Local energies of the spin-1 Ising comb with a field along x

Each cell n ∈ ℤ has spins aₙ and bₙ of length 1 (ħ = 1), and

H = Σₙ [aᶻₙaᶻₙ₊₁ + aᶻₙbᶻₙ − 2 (aˣₙ + bˣₙ)].

Bound the ground-state energy per cell, e, by Barta's inequality with Jastrow functions.

Bounds are rounded outwards (lower ones down, upper ones and ⟨H⟩ up), but a fraction's decimal after ≈ is rounded to the nearest. Gaps come from the printed bounds.

No off-diagonal element in the z basis is positive. The ground state is then nonnegative, so for any ψ > 0, e is an average of the local energy Hψ/ψ per cell over configurations, and at least its minimum. For spins of length s and z component m, put ψ = φ Π √binomial(2s, s + m). A step from m to m ± 1 then contributes s ∓ m in place of a square root. A pattern lists the sites in the order a₁, b₁, a₂, … and repeats. In patterns, +, 0 and − are m = 1, 0 and −1.

For φ = 1 the local energy is −2 on ++, −3 on +0, −4 on +−, −2.5 on +++0, −5 on ++−+, −5.5 on +0−+ and −6 on +−−+, and a search of all patterns finds nothing lower than −6.

For φ = Πₙ u^((aᶻₙ)² + (bᶻₙ)²), lowering aᶻₙ multiplies φ by u^(−2aᶻₙ + 1); lowering bᶻₙ, by u^(−2bᶻₙ + 1) (with the values before the move).

pattern | local energy | at u = 9/7
++ | 2 − 4u⁻¹ | −1.1111
+0 | 1 − 2(u⁻¹ + u) | −3.1270
+− | −4u⁻¹ | −3.1111
0+ | −2(u⁻¹ + u) | −4.1270
00 | −4u | −5.1429
+0−+ | −1.5 − 3u⁻¹ − u | −5.1190
+0−0 | −1 − 2(u⁻¹ + u) | −5.1270
+−−+ | −2 − 4u⁻¹ | −5.1111

Each piece of the local energy depends on at most three consecutive spins, so a configuration is a path through overlapping words, and the lowest is a cycle. The table shows a few, including the lowest from a search of them all, the pattern 00, so e ≥ −36/7 ≈ −5.1429.

For φ = Πₙ u^((aᶻₙ)²) v^(aᶻₙbᶻₙ) w^(bᶻₙaᶻₙ₊₁), lowering aᶻₙ multiplies φ by u^(−2aᶻₙ + 1) v^(−bᶻₙ) w^(−bᶻₙ₋₁); lowering bᶻₙ, by v^(−aᶻₙ) w^(−aᶻₙ₊₁).

pattern | local energy | at u = 22/17, v = 20/23, w = 23/20
++ | 2 − 2(u⁻¹v⁻¹w⁻¹ + v⁻¹w⁻¹) | −1.5455
+0 | 1 − 2u⁻¹ − v⁻¹w⁻¹ − vw | −2.5455
+− | −2(u⁻¹vw + vw) | −3.5455
0+ | −2 − uv⁻¹w⁻¹ − uvw | −4.5882
++−− | −2(u⁻¹v⁻¹w + v⁻¹w) | −4.6889
+0−0 | −1 − 2u⁻¹ − v⁻¹w − vw⁻¹ | −4.6241
+−−+ | −2 − 2(u⁻¹vw⁻¹ + vw⁻¹) | −4.6809
0+0− | −2 − uv⁻¹w − uvw⁻¹ | −4.69001

With words of three spins, the search finds no cycle below the pattern 0+0−, so e ≥ −4.6901.

For φ = Πₙ u^((aᶻₙ)²) v^(aᶻₙbᶻₙ + aᶻₙaᶻₙ₊₁) w^((bᶻₙ)²) t^(bᶻₙaᶻₙ₊₁), lowering aᶻₙ multiplies φ by u^(−2aᶻₙ + 1) v^(−aᶻₙ₋₁ − bᶻₙ − aᶻₙ₊₁) t^(−bᶻₙ₋₁); lowering bᶻₙ, by v^(−aᶻₙ) w^(−2bᶻₙ + 1) t^(−aᶻₙ₊₁).

pattern | local energy | at u = 11/10, v = 11/14, w = 25/24, t = 21/20
++ | 2 − 2(u⁻¹v⁻³t⁻¹ + v⁻¹w⁻¹t⁻¹) | −3.8972
+0 | 1 − 2u⁻¹v⁻² − v⁻¹wt⁻¹ − vwt | −4.0672
+− | −2(u⁻¹v⁻¹t + vw⁻¹t) | −4.0138
0+ | −2w⁻¹ − uv⁻¹t⁻¹ − uvt | −4.1608
00 | −2(w + u) | −4.2833
+0−+ | −1.5 − u⁻¹v²t⁻¹ − u⁻¹v³ − 0.5(v⁻¹wt + vwt⁻¹) − vw⁻¹t⁻¹ | −4.2796
+0−0 | −1 − 2u⁻¹v² − v⁻¹wt − vwt⁻¹ | −4.2940
+−0+ | −0.5 − u⁻¹vt⁻¹ − w⁻¹t⁻¹ − vw⁻¹ − 0.5(uv⁻³t + uv³t⁻¹) | −4.2935

With words of five spins, the search finds no cycle below the pattern +0−0, so e ≥ −4.2940.

A matrix-product state of bond dimension 16 gives e ≤ −4.152. Each row below optimizes one factor for every product of z components of its type and of even degree. Distances count places in the order above. The factors printed above were simplified, so a row of the same type can do better. A gap is the distance to −4.152 as a fraction of |e| ≈ 4.152.

products | factors | e ≥ | gap | some lowest patterns | ⟨H⟩ in ψ | time
one site | 2 | −5.124 | 23% | 00, +−−+ | −3.880 | 0.01 s
pairs, distance ≤ 1 | 4 | −4.658 | 12% | +0−0, +−−+, 0+0− | −3.985 | 0.02 s
pairs, distance ≤ 2 | 6 | −4.282 | 3.1% | 00, +0−+, +0−0 | −4.1444 | 0.06 s
pairs, distance ≤ 3 | 8 | −4.262 | 2.6% | 0−, +00+, +0−+ | −4.1461 | 0.1 s
pairs, distance ≤ 4 | 10 | −4.221 | 1.7% | +0−+0−00, ++−0+−0+0−−0, +00++0−+00−+ | not computed | 0.7 s
degree ≤ 4, distance ≤ 1 | 6 | −4.651 | 12% | 00, ++−−, +0−0 | −3.985 | 0.04 s
degree ≤ 4, distance ≤ 2 | 16 | −4.249 | 2.3% | +0, 00, +0−+ | −4.1460 | 0.1 s

So local energies and that state give −4.221 ≤ e ≤ −4.152. The lower bound comes from the optimized factors of the row “pairs, distance ≤ 4”, by a separate certificate that is not printed. For comparison, locally translation-invariant density matrices on four spins give e ≥ −4.228 (0.07 s).